Rotational levels of ²⁰⁵Tl¹²⁷I up to J = 80

For the ¹Σ⁺ state of ²⁰⁵Tl¹²⁷I, let ρ = r/(2.861 Å) > 0 be the scaled bond length and z = 1 − 1/ρ. At rotational quantum number J, in cm⁻¹,

H_J = 0.02628(−d²/dρ² + J(J + 1)/ρ²) + V, V = 205100z² − 262000z³ − 196000z⁴ − 1057000z⁵ + 20000000z⁶.

The constant B = 0.02628 belongs to the reduced mass 78.379 u. V was fitted to CCSD(T)/def2-TZVPP energies from 2.63 to 3.24 Å (rms error 0.7 cm⁻¹ about its unrounded minimum) and made to keep a single well outside that range; the rounded numbers define H_J.

Bound the lowest eigenvalue E(J) for J ≤ 80, and the rotational constant B₀ = 0.02628⟨1/ρ²⟩ of the J = 0 state. All claims are about this model, not about experiment.

Bounds, including the coefficients of linear ones, the range of B₀'s percentage change and any figure marked "at least", are rounded outwards (lower ones down, upper ones up). Gaps and percentages come from the printed numbers.

By Sturm's theorem V ≥ 166600(z − 0.00014)² − 0.02 for all z < 1. The right side is Kratzer's potential, 166600/ρ² − 333153.4/ρ + 166553.3. Its 1/ρ² term joins the centrifugal one, leaving a Coulomb problem at any J. With g = 166600/0.02628 = 6339421.61 and n = ½ + √(g + (J + ½)²),

E(J) ≥ 166600·0.99986²·(1 − g/n²) − 0.02.

At J = 0, n = 2518.320856 and E ≥ 66.1; at J = 80, n = 2519.607354 and E ≥ 236.0. The curve 166000z², also under V and with its own g = 6316590.56, gives a lower bound β on the next level when n is raised by 1.

Trial functions ρ^p exp(−bρ) have rational moments. For J = 0 take p = 2792 and b = 2790, so that (5584 − k)⟨zᵏ⁺¹⟩ = (4 − 2k)⟨zᵏ⟩ + k⟨zᵏ⁻¹⟩ and ⟨z⟩ = 0.000716, ⟨z²⟩ = 0.000179372, ⟨z³⟩ = 2.57×10⁻⁷, ⟨z⁴⟩ = 9.63×10⁻⁸, ⟨z⁵⟩ = 1.15×10⁻¹⁰ and ⟨z⁶⟩ = 8.62×10⁻¹¹. The kinetic energy is 0.02628·2790²/5583 = 36.6409 and ⟨V⟩ = 36.7892 − 0.0672 − 0.0189 − 0.0001 + 0.0017. The sum ε, rounded up below, is an upper bound, and with the variance σ² Temple's lower bound is ε − σ²/(β − ε).

J | Kratzer's bound | p | b | ε | σ² | β | Temple's bound
0 | 66.1 | 2792 | 2790 | 73.346 | 2.40 | 197.9 | 73.326
20 | 77.1 | 2792.1 | 2790 | 84.369 | 2.40 | 208.9 | 84.349
40 | 109.1 | 2792.55 | 2790 | 116.383 | 2.40 | 240.9 | 116.363
60 | 162.1 | 2790.3 | 2787 | 169.368 | 2.40 | 293.9 | 169.347
80 | 236.0 | 2788.3 | 2784 | 243.290 | 2.41 | 367.7 | 243.270

At J = 80 the gap between the bounds, relative to the rotational energy 169.9, is 4.3% with Kratzer's curve (200 ms) and 0.012% with Temple's (70 ms, given β). Mixing in the powers ρ^(p−2) to ρ^(p+2) gives [243.284001, 243.284006], or 2.9×10⁻⁶% (6 ms, given β, p and b), and with ρ^(p−4) to ρ^(p+4) the gap is 5.9×10⁻⁷% (7 ms). Those nine functions give 73.340038 ≤ E(0) ≤ 73.340039, 84.363507 ≤ E(20) ≤ 84.363508, 116.377316 ≤ E(40) ≤ 116.377317, 169.361717 ≤ E(60) ≤ 169.361718 and 243.284005 ≤ E(80) ≤ 243.284006.

H_J is linear in λ = J(J + 1), so E is a minimum of linear functions and concave in λ. It lies above the chord from λ = 0 to 6480, and below the line given by the J = 0 trial function, whose ⟨1/ρ²⟩ is 5580²/(5584·5583). For all 81 values of J at once,

73.34 + 0.0262259λ ≤ E(J) ≤ 73.346 + 0.0262471λ.

At J = 40 (λ = 1640) this reads 116.350476 ≤ E ≤ 116.391244. The chord loses 0.027 there, against 7.3 for Kratzer's curve.

B₀ is the slope at λ = 0, so it lies between the slopes of the chords on either side. The operator is just as well defined for the unphysical λ = ±¼. Thirteen functions give E ≥ 73.33347610383 at λ = −¼, E ≤ 73.34003804710 at 0 and E ≥ 73.34659998992 at ¼, so 0.0262477712 ≤ B₀ ≤ 0.0262477731. Zero-point motion thus changes the rotational constant of ²⁰⁵Tl¹²⁷I by −0.1227% to −0.1226%. Dunham's first-order estimate, with ω = 2√(0.02628·205100) and a₁ = −262000/205100 − 2, is B + 3B²(1 + a₁)/ω = 0.0262478641, too high by at least 9.0×10⁻⁸.

Concavity also makes the rigid rotor E(0) + B₀λ an upper bound. Its certified excess, beside the usual centrifugal estimate (0.02628²/205100)λ², is:

J | excess | estimate
20 | [0.0005939, 0.0005968] | 0.00059400
40 | [0.0090657, 0.0090709] | 0.00905676
60 | [0.0451625, 0.0451716] | 0.0451073
80 | [0.141589, 0.141604] | 0.141395

At J = 80 the estimate is too low by at least 0.00019.

Gaps and ratios use the printed bounds unless stated. Intermediate decimals and uncertified values are each rounded from full precision.